The order of the low levels of LiH₆⁷⁺ (pentagonal bipyramid, R = 1.5 bohr)

Two electrons move in the continuum around fixed nuclei: H(1) and H(2) are the poles of a pentagonal bipyramid with every edge R, and Li, H(3), H(4), H(5) and H(6) go round its equator, where R = 1.5. In atomic units Ĥ = h₁ + h₂ + 1/r₁₂, with h = −∇²/2 − 1/r_H(1) − 1/r_H(2) − 3/r_Li − 1/r_H(3) − 1/r_H(4) − 1/r_H(5) − 1/r_H(6). Energies omit the nuclear repulsion, 11·1/1.5 + 4·3/1.5 + 1/1.577 + 3·1/2.427 + 2·3/2.427 ≈ 19.676. The point group is C2v, with H(1) at (0.79, 0, −0.28), Li at (0, 0, 0.99), H(3) at (0, 1.21, 0.11) and H(4) at (0, 0.75, −1.32) and the others placed by symmetry. Levels are numbered 1¹A₁, 2¹A₁, … in each sector. How much of their order can be proved?

Bounds are rounded outwards (lower ones down, upper ones up). Gaps come from the printed numbers.

The states of h below −1.85 are counted by the eigenvalues above 1 of its Birman–Schwinger kernel. Expanding that in 2695 Sturmians, with a bound on the rest, shows that eigenvalue number 28 is at most 0.993, so there are only 27: 12×a₁ + 6×b₂ + 6×b₁ + 3×a₂. Gaussian orbitals |i⟩ approximate those, and 5×a₁ + 2×b₂ + b₁ + a₂ more allow for correlation. Bounds on their residuals prove h ≥ Σ eᵢ|i⟩⟨i| − 1.85(1 − P), where P projects on all 36. These are the main ones used below, with their radius about the centre of charge, their mean inverse distance from each kind of centre (which shows where they sit) and their e:

orbital | √⟨r²⟩ | ⟨1/r_H(1)⟩ | ⟨1/r_Li⟩ | ⟨1/r_H(3)⟩ | ⟨1/r_H(4)⟩ | e
1a₁ | 1.07 | 0.71 | 2.88 | 0.70 | 0.43 | −8.083
2a₁ | 1.11 | 1.05 | 0.93 | 0.76 | 0.77 | −5.915
1b₂ | 1.35 | 0.72 | 0.76 | 0.99 | 0.59 | −5.033
1b₁ | 1.28 | 1.06 | 0.77 | 0.65 | 0.56 | −4.828
3a₁ | 1.5 | 0.72 | 0.73 | 0.66 | 0.95 | −4.325
4a₁ | 1.7 | 0.67 | 0.70 | 0.82 | 0.51 | −3.903
2b₂ | 1.7 | 0.62 | 0.67 | 0.62 | 0.82 | −3.823

Without repulsion a configuration has its bare energy, the sum of its e. A state with an electron outside P is only known to lie above −8.083 − 1.85 = −9.933, a ceiling on every bound from these orbitals. Bazley's projection restores part of the repulsion: by Cauchy–Schwarz, 1/r₁₂ is at least the operator that is (Q r₁₂ Q)⁻¹ on a set Q of configurations and 0 elsewhere, so that replacement lowers every level. Here Q holds all 1296 products, and the true Ĥ in the same space gives upper bounds (170 s). Each gap is relative to the level's distance below the one-electron ion at −8.074.

level | leading configuration (uncertified) | its bare energy | lower | upper | gap
1¹A₁ | (1a₁)² 93% | −8.083 − 8.083 = −16.166 | −14.678 | −14.536 | 2.2%
1³A₁ | 1a₁ 2a₁ 98% | −8.083 − 5.915 = −13.998 | −13.336 | −13.311 | 0.48%
2¹A₁ | 1a₁ 2a₁ 89% | −8.083 − 5.915 = −13.998 | −13.155 | −13.077 | 1.6%
1³B₂ | 1a₁ 1b₂ 98% | −8.083 − 5.033 = −13.116 | −12.449 | −12.414 | 0.81%
1¹B₂ | 1a₁ 1b₂ 96% | −8.083 − 5.033 = −13.116 | −12.395 | −12.344 | 1.2%
1³B₁ | 1a₁ 1b₁ 98% | −8.083 − 4.828 = −12.911 | −12.237 | −12.201 | 0.87%
1¹B₁ | 1a₁ 1b₁ 96% | −8.083 − 4.828 = −12.911 | −12.185 | −12.132 | 1.3%
2³A₁ | 1a₁ 3a₁ 97% | −8.083 − 4.325 = −12.408 | −11.836 | −11.806 | 0.80%
3¹A₁ | 1a₁ 3a₁ 91% | −8.083 − 4.325 = −12.408 | −11.747 | −11.676 | 2.0%
3³A₁ | 1a₁ 4a₁ 97% | −8.083 − 3.903 = −11.986 | −11.379 | −11.344 | 1.1%
4¹A₁ | 1a₁ 4a₁ 92% | −8.083 − 3.903 = −11.986 | −11.351 | −11.307 | 1.4%
2³B₂ | 1a₁ 2b₂ 95% | −8.083 − 3.823 = −11.906 | −11.331 | −11.302 | 0.90%
2¹B₂ | 1a₁ 2b₂ 91% | −8.083 − 3.823 = −11.906 | −11.287 | −11.240 | 1.5%

The same calculation puts every other level at −11.010 or above, so exactly 7·1 + 6·3 = 25 states lie lower, counting each level's spin and spatial degeneracy. The proved order is 1¹A₁ < 1³A₁ < 2¹A₁ < 1³B₂ < 1¹B₂ < 1³B₁ < 1¹B₁ < 2³A₁ < 3¹A₁ < {3³A₁, 4¹A₁, 2³B₂} < 2¹B₂, with chains of overlapping enclosures in braces. Within braces, 3³A₁ lies below 2³B₂.

Separate Temple–Lehmann bounds with correlated Gaussians narrow 1¹A₁ to [−14.546934, −14.546386], 1³A₁ to [−13.31339, −13.31233], 2¹A₁ to [−13.0872, −13.0828] and 1³B₂ to [−12.41810, −12.41613].

Where one configuration makes up at least half of both a triplet and a singlet of the same symmetry, the best of these enclosures test Hund's rule. The means are those of the pure configuration in each spin:

configuration | levels | ⟨r₁₂⟩ | ⟨1/r₁₂⟩ | singlet − triplet | lower level
1a₁ 2a₁ | 1³A₁, 2¹A₁ | 1.64, 1.49 | 0.694, 0.934 | [0.22513, 0.23059] | triplet
1a₁ 1b₂ | 1³B₂, 1¹B₂ | 1.61, 1.51 | 0.713, 0.821 | [0.02113, 0.07410] | triplet
1a₁ 1b₁ | 1³B₁, 1¹B₁ | 1.59, 1.50 | 0.721, 0.828 | [0.016, 0.105] | triplet
1a₁ 3a₁ | 2³A₁, 3¹A₁ | 2.04, 1.99 | 0.599, 0.722 | [0.059, 0.160] | triplet
1a₁ 4a₁ | 3³A₁, 4¹A₁ | 1.79, 1.75 | 0.652, 0.729 | [−0.007, 0.072] | undecided
1a₁ 2b₂ | 2³B₂, 2¹B₂ | 2.00, 1.95 | 0.613, 0.696 | [0.015, 0.091] | triplet